A moment hierarchy for spins 3/2 on a trivalent cage of 3 triangles, 3 pentagons and 1 hexagon

All 10 sites have spin s = 3/2. H = Σ J Sᵢ·Sⱼ over 15 bonds:
J = 1 on 1–2, 1–6, 1–7, 2–3, 2–4, 3–4, 3–10, 4–5, 5–6, 5–9, 6–7, 7–8, 8–9, 8–10, 9–10
It has 1,048,576 states and 6 site symmetries. Enclose its ground-state energy E₀.

Bounds are rounded outwards (lower ones down, upper ones up). Gaps and percentages come from the printed bounds.

Luttinger–Tisza. As a matrix, J + diag(μ) ⪰ 0 for μ = 2 on {1,2,3,7,8,10}, 1.5 on {4,6,9} and 3 on {5}. Then H + ½Σ μSᵢ² is a sum of squares, and E₀ ≥ −½Σ μ s(s+1) = −½(6×2×3.75 + 3×1.5×3.75 + 3×3.75) ≥ −36.563. With s² instead, unentangled states have ⟨H⟩ ≥ −21.938.

Or split H into solvable pieces and their symmetry images, and add up the minima. S(A) sums the spins on the sites A:
  S₅·S(4,6,9) ≥ −(3/2)×(9/2 + 1) = −8.25
  0.5 S(1,6,7)² ≥ 0.5×(1/2)×(3/2) = 0.375; likewise S(2,3,4)² and S(8,9,10)²
  S₁·S₂ ≥ −(3/2)×(3/2 + 1) = −3.75; likewise S₃·S₁₀ and S₇·S₈
Subtract the squares' s(s+1) terms, 4.5×3.75 = 16.875. So E₀ ≥ −8.25 + 3×0.375 − 3×3.75 − 16.875 = −35.25. Luttinger–Tisza's optimum would make S₅·S(4,6,9) ≈ −11.2, below its minimum.

From above, couple spins of sizes a and b to c (a ⊗ b → c), step by step. In a coupled state Sᵢ acts as gᵢS(A) (projection theorem), with g = 1 at first. Joining A to B adds the energy K times the product S(A)·S(B), where K = Σ J gᵢgⱼ over the bonds between them:
  Align S(1,3,8) to 9/2: g = 1/3.
  Align S(2,7,10) to 9/2: g = 1/3.
  Align S(4,6,9) to 9/2: g = 1/3.
  S(1,3,8) with S(2,7,10), 9/2 ⊗ 9/2 → 2: product (6 − 24.75 − 24.75)/2 = −21.75, K = 6×1×(1/3)×(1/3) = 2/3, energy −14.5; g scales by 1/2 and 1/2.
  S(1,2,3,7,8,10) with S₅, 2 ⊗ 3/2 → 7/2: product (15.75 − 6 − 3.75)/2 = 3, K = 0, energy 0; g scales by (6 + 3)/15.75 = 4/7 and 3/7.
  S(1,2,3,5,7,8,10) with S(4,6,9), 7/2 ⊗ 9/2 → 1: product (2 − 15.75 − 24.75)/2 = −19.25, K = 6×1×(2/21)×(1/3) + 3×1×(1/3)×(3/7) = 13/21, energy −143/12.
So E₀ ≤ −14.5 − 143/12 = −317/12, with S = 1.

Matrix-product states of spin 0 keeping 10, 30, 100 and 154 multiplets (2 s) certify E₀ ≤ −27.650, −27.976, −27.985 and −27.985. From below, minimize ⟨H⟩ over moments that obey ⟨O†O⟩ ≥ 0 for O in a growing span of operators, and two commutator conditions that any ground state meets. Quadratics are Sᵢ·Sⱼ, Sᵢ×Sⱼ and the symmetric traceless tensors SᵢᵃSⱼᵇ (also with i = j). Gaps are relative to the best trial energy, −27.985:
  the identity and the 10 spins, which is Luttinger–Tisza with the best μ (10 moments, <0.1 s): E₀ ≥ −36.563, gap 31%
  + quadratics on the 15 bonds (92 moments, <0.1 s): E₀ ≥ −29.540, gap 5.6%
  + quadratics on 36 pairs within distance 2 (197 moments, 0.2 s): E₀ ≥ −29.053, gap 3.8%
  + quadratics on all 45 pairs (200 moments, 0.2 s): E₀ ≥ −28.889, gap 3.2%
  + ⟨[H, Sᵢ·Sⱼ×Sₖ]⟩ = 0 (200 moments, 0.2 s): E₀ ≥ −28.836, gap 3.0%
  + ⟨[O†, [H, O]]⟩ ≥ 0 (200 moments, 0.6 s): E₀ ≥ −28.743, gap 2.7%
  + Sᵢ(Sⱼ·Sₖ) and Sᵢ·Sⱼ×Sₖ on connected sites (891 moments, 2 s): E₀ ≥ −28.317, gap 1.2%
So −2.8317 ≤ E₀/10 ≤ −2.7985. Entanglement gains at least −21.938 + 27.985 = 6.047, and the enclosure's width, 0.332, is 5.5% of that.

The quadratics gain 7.674 in reaching −28.889. That bound falls to −29.564 (9% of the gain lost) without Sᵢ·Sⱼ, falls to −33.816 (64% of the gain lost) without Sᵢ×Sⱼ and falls to −28.906 (under 1% of the gain lost) without the tensors.

Uncertified mean ⟨Sᵢ·Sⱼ⟩ in the last relaxation (trial state in brackets), for 39 of the 45 pairs:
  distance 1: −2.53 (−2.36) on 3 pairs like 1–2, −1.15 (−1.27) on 6 pairs like 1–6, −2.06 (−1.92) on 3 pairs like 1–7, −2.55 (−2.51) on 3 pairs like 4–5
  distance 2: 1.74 (1.73) on 6 pairs like 1–3, −0.22 (−0.34) on 6 pairs like 1–4, 0.55 (0.63) on 6 pairs like 1–5
  distance 3: −0.56 (−0.63) on 6 pairs like 1–9
The pieces' gap of 26% arises as the trial state's unrounded correlations give S₅·S(4,6,9) ≈ −7.54 against −8.25, 0.5 S(1,6,7)² ≈ 1.17 against 0.375 and S₁·S₂ ≈ −2.4 against −3.75.

With ⟨H⟩ at most the trial energy, quadratics and commutators certify that in any ground state ⟨Sᵢ·Sⱼ⟩, averaged over the 6 pairs like 1–6, is in [−1.73, −0.6], out of [−3.75, 2.25]. Likewise S(S+1) ≤ 5.6, so the total spin is at most 1.